Testing the pair occupations of four fermion modes

Let pᵢ = ⟨nᵢ⟩ and pᵢⱼ = ⟨nᵢnⱼ⟩, in percent. Does any state, with any mixture of particle numbers, have these values?
  (a) p₁ = 50, p₂ = 36, p₃ = 30, p₄ = 44, p₁₂ = 16, p₁₃ = 30, p₁₄ = 14, p₂₃ = 16, p₂₄ = 20, p₃₄ = 0
  (b) p₁ = 60, p₂ = 30, p₃ = 80, p₄ = 45, p₁₂ = 20, p₁₃ = 50, p₁₄ = 45, p₂₃ = 20, p₂₄ = 5, p₃₄ = 35
  (c) p₁ = 70, p₂ = 60, p₃ = 40, p₄ = 25, p₁₂ = 30, p₁₃ = 15, p₁₄ = 25, p₂₃ = 30, p₂₄ = 25, p₃₄ = 10
  (d) p₁ = 65, p₂ = 60, p₃ = 40, p₄ = 55, p₁₂ = 35, p₁₃ = 25, p₁₄ = 35, p₂₃ = 30, p₂₄ = 25, p₃₄ = 15

(a) A two-body density matrix must obey the N-representability conditions D, G and Q. Their diagonal parts say that a pair's four outcomes have nonnegative probabilities, pᵢⱼ, pᵢ − pᵢⱼ, pⱼ − pᵢⱼ and 100 − pᵢ − pⱼ + pᵢⱼ:
modes | both | first only | second only | neither
1 2 | 16 | 34 | 20 | 30
1 3 | 30 | 20 | 0 | 50
1 4 | 14 | 36 | 30 | 20
2 3 | 16 | 20 | 14 | 50
2 4 | 20 | 16 | 24 | 40
3 4 | 0 | 30 | 44 | 26
For three modes, the unknown ⟨nᵢnⱼnₖ⟩ cancels between opposite outcomes. All three agree with probability 100 − pᵢ − pⱼ − pₖ + pᵢⱼ + pᵢₖ + pⱼₖ (the T1 condition), and i alone differs with pᵢ − pᵢⱼ − pᵢₖ + pⱼₖ (T2):
modes | agree | each alone differs
1 2 3 | 46 | 20, 34, 0
1 2 4 | 20 | 40, 14, 26
1 3 4 | 20 | 6, 14, 60
2 3 4 | 26 | 0, 34, 40

All pass, and a mixture of occupations has these values: 20% 0000, 10% 0001, 20% 0101, 6% 1000, 14% 1001, 14% 1010, 16% 1110.

(b) For pairs:
modes | both | first only | second only | neither
1 2 | 20 | 40 | 10 | 30
1 3 | 50 | 10 | 30 | 10
1 4 | 45 | 15 | 0 | 40
2 3 | 20 | 10 | 60 | 10
2 4 | 5 | 25 | 40 | 30
3 4 | 35 | 45 | 10 | 10
For triples:
modes | agree | each alone differs
1 2 3 | 20 | 10, 40, 30
1 2 4 | 35 | 0, 50, 15
1 3 4 | 45 | 0, 40, 15
2 3 4 | 5 | 40, 30, 25

All pass, and a mixture of occupations has these values: 30% 0010, 10% 0100, 10% 1001, 30% 1011, 15% 1110, 5% 1111.

(c) For pairs:
modes | both | first only | second only | neither
1 2 | 30 | 40 | 30 | 0
1 3 | 15 | 55 | 25 | 5
1 4 | 25 | 45 | 0 | 30
2 3 | 30 | 30 | 10 | 30
2 4 | 25 | 35 | 0 | 40
3 4 | 10 | 30 | 15 | 45
For triples:
modes | agree | each alone differs
1 2 3 | 5 | 55, 15, 25
1 2 4 | 25 | 40, 30, 5
1 3 4 | 15 | 40, 40, 5
2 3 4 | 40 | 15, 25, 20

All pass. But X = n₁ + n₂ + n₃ − n₄ − 1 is a whole number, so X(X − 1)/2 ≥ 0. As n² = n, its mean in percent would be
  100 − p₁ − p₂ − p₃ + 2p₄ + p₁₂ + p₁₃ − p₁₄ + p₂₃ − p₂₄ − p₃₄ = 100 − 70 − 60 − 40 + 50 + 30 + 15 − 25 + 30 − 25 − 10 = −5,
so no state has these values.

(d) For pairs:
modes | both | first only | second only | neither
1 2 | 35 | 30 | 25 | 10
1 3 | 25 | 40 | 15 | 20
1 4 | 35 | 30 | 20 | 15
2 3 | 30 | 30 | 10 | 30
2 4 | 25 | 35 | 30 | 10
3 4 | 15 | 25 | 40 | 20
For triples:
modes | agree | each alone differs
1 2 3 | 25 | 35, 20, 20
1 2 4 | 15 | 20, 35, 30
1 3 4 | 15 | 20, 35, 30
2 3 4 | 15 | 20, 20, 45

All pass, and a mixture of occupations has these values: 10% 0001, 10% 0101, 15% 0110, 20% 1001, 10% 1010, 20% 1100, 15% 1111.